Replacing the long-range repulsion in an acyclic C₉H₁₁ non-Kekulé triradical by a short-range lower bound

The molecule is C₉H₁₁, with the SMILES [CH2]C(=C)C(C=C)=C([CH2])[CH2]. Its nine carbons, numbered in that order, have one π orbital each, and the eight bonds are 1–2–3, 4–5–6, 7–8, 2–4, 4–7 and 7–9. The Hamiltonian is H = −t Σ hᵢⱼ + U Σ nᵢ↑nᵢ↓ + Σ Vᵢⱼ(nᵢ − 1)(nⱼ − 1), where hᵢⱼ = Σσ (c†ᵢσ cⱼσ + h.c.) hops along a bond. Here t = 2.4 eV and U = 8 eV. The geometry is idealized as flat, with bonds of 1.4 Å and 120° angles; 1–2–4–5, 7–4–5–6 and 2–4–7–8 are trans. The last sum has each pair of atoms once. At r Å apart, Vᵢⱼ is the screened form U/(2√(1 + 0.6117r²)) rounded to 0.01 eV, which at the shortest distances gives 2.70 eV at 1.40 Å, 1.87 eV at 2.42 Å and 1.66 eV at 2.80 Å.

E₀ is the lowest energy of this finite Pariser–Parr–Pople model with nine π electrons. How much of the repulsion can a short-range model keep, while staying below it as an operator?

Bounds are rounded outwards (lower ones down, upper ones up), and the uniform repulsion W is rounded down. Errors come from the printed numbers.

Up to one-body terms the repulsion is ½Σᵢⱼ Vᵢⱼnᵢnⱼ, with Vᵢᵢ = U. Some of its rows are:
atom 1: 8.00, 2.70, 1.87, 1.87, 1.31, 1.16, 1.66, 1.16, 1.87
atom 2: 2.70, 8.00, 2.70, 2.70, 1.87, 1.66, 1.87, 1.31, 1.66
atom 3: 1.87, 2.70, 8.00, 1.87, 1.66, 1.87, 1.31, 1.02, 1.16
atom 4: 1.87, 2.70, 1.87, 8.00, 2.70, 1.87, 2.70, 1.87, 1.87
atom 5: 1.31, 1.87, 1.66, 2.70, 8.00, 2.70, 1.87, 1.66, 1.31
atom 6: 1.16, 1.66, 1.87, 1.87, 2.70, 8.00, 1.31, 1.16, 1.02
atom 7: 1.66, 1.87, 1.31, 2.70, 1.87, 1.31, 8.00, 2.70, 2.70
atom 8: 1.16, 1.31, 1.02, 1.87, 1.66, 1.16, 2.70, 8.00, 1.87

Put xᵢ = nᵢ − 1, so that Σxᵢ = 0; all eigenvalues below are on such neutral vectors. If V − W is positive semidefinite on them, dropping ½x·(V − W)x can only lower the energy. This is Onsager's argument, and it leaves the repulsion W and a one-body potential. The simpler model's ground state, tried in the full H, also gives an upper bound. A uniform on-site W can be as large as V's least eigenvalue, 4.631 eV, whose charge pattern is (0.12, −0.46, 0.12, 0.63, −0.32, 0.09, −0.46, 0.15, 0.12). With W = 4.63 eV, the dropped term's mean in H's numerical ground state is spread over V's eigenvectors as follows.

eigenvalue v | ⟨x²⟩ along it | ½(v − 4.63)⟨x²⟩
4.631 | 0.5185 | 0.0003
4.883 | 0.4652 | 0.059
5.052 | 0.4700 | 0.099
5.746 | 0.2138 | 0.119
6.120 | 0.1874 | 0.140
6.157 | 0.2939 | 0.224
8.033 | 0.0867 | 0.148
8.808 | 0.0657 | 0.137

A small semidefinite program then chooses, for each of two ranges, a W that is positive semidefinite on neutral vectors and makes that mean nearly least, and V − W ⪰ 0 is checked exactly after rounding. The table has each entry where some W isn't 0.

atom or pair | V | W on-site | W up to one bond
1 | 8.00 | 5.13 | 5.57
2 | 8.00 | 4.52 | 5.41
3 | 8.00 | 5.20 | 5.67
4 | 8.00 | 4.74 | 5.60
5 | 8.00 | 4.33 | 5.87
6 | 8.00 | 5.65 | 5.98
7 | 8.00 | 4.23 | 5.78
8 | 8.00 | 5.92 | 5.87
9 | 8.00 | 5.72 | 5.56
1–2 | 2.70 | 0 | 0.37
2–3 | 2.70 | 0 | 0.55
2–4 | 2.70 | 0 | 0.47
4–5 | 2.70 | 0 | 0.53
4–7 | 2.70 | 0 | 0.53
5–6 | 2.70 | 0 | 0.90
7–8 | 2.70 | 0 | 0.69
7–9 | 2.70 | 0 | 0.70

Each interacting model's energy is certified by Barta's inequality in Lieb's cone of spin-reflection-positive states, in about 0.04 s. The best determinant found, with Sᶻ = 3/2, gives −13.378 eV, which is 1.051 eV above the last row's upper bound. Errors are measured from that bound, as shares of this correlation energy.

W | largest eigenvalue of V − W | dropped term's mean in H's state | Σ⟨nᵢ↑nᵢ↓⟩ in the simpler model | E₀ ≥ | E₀ ≤ | lower bound's error
none (Hartree) | 8.81 | 6.254 | degenerate | −22.635 | – | 781%
uniform on-site | 4.18 | 0.926 | 1.26 | −15.423 | −14.355 | 95%
on-site | 3.70 | 0.617 | 1.22 | −15.084 | −14.388 | 62%
up to one bond | 2.35 | 0.316 | 1.19 | −14.757 | −14.418 | 31%
all of V | 0.00 | 0.000 | 1.15 | −14.430 | −14.429 | –

Cutting V off in the fluctuations x, while keeping the one-body potential, isn't safe. Taking U alone or U and the bonds' Vᵢⱼ as W leaves least eigenvalues of −3.37 and −3.77 eV in V − W, and gives energies of about −11.833 and −14.232 eV, both above E₀.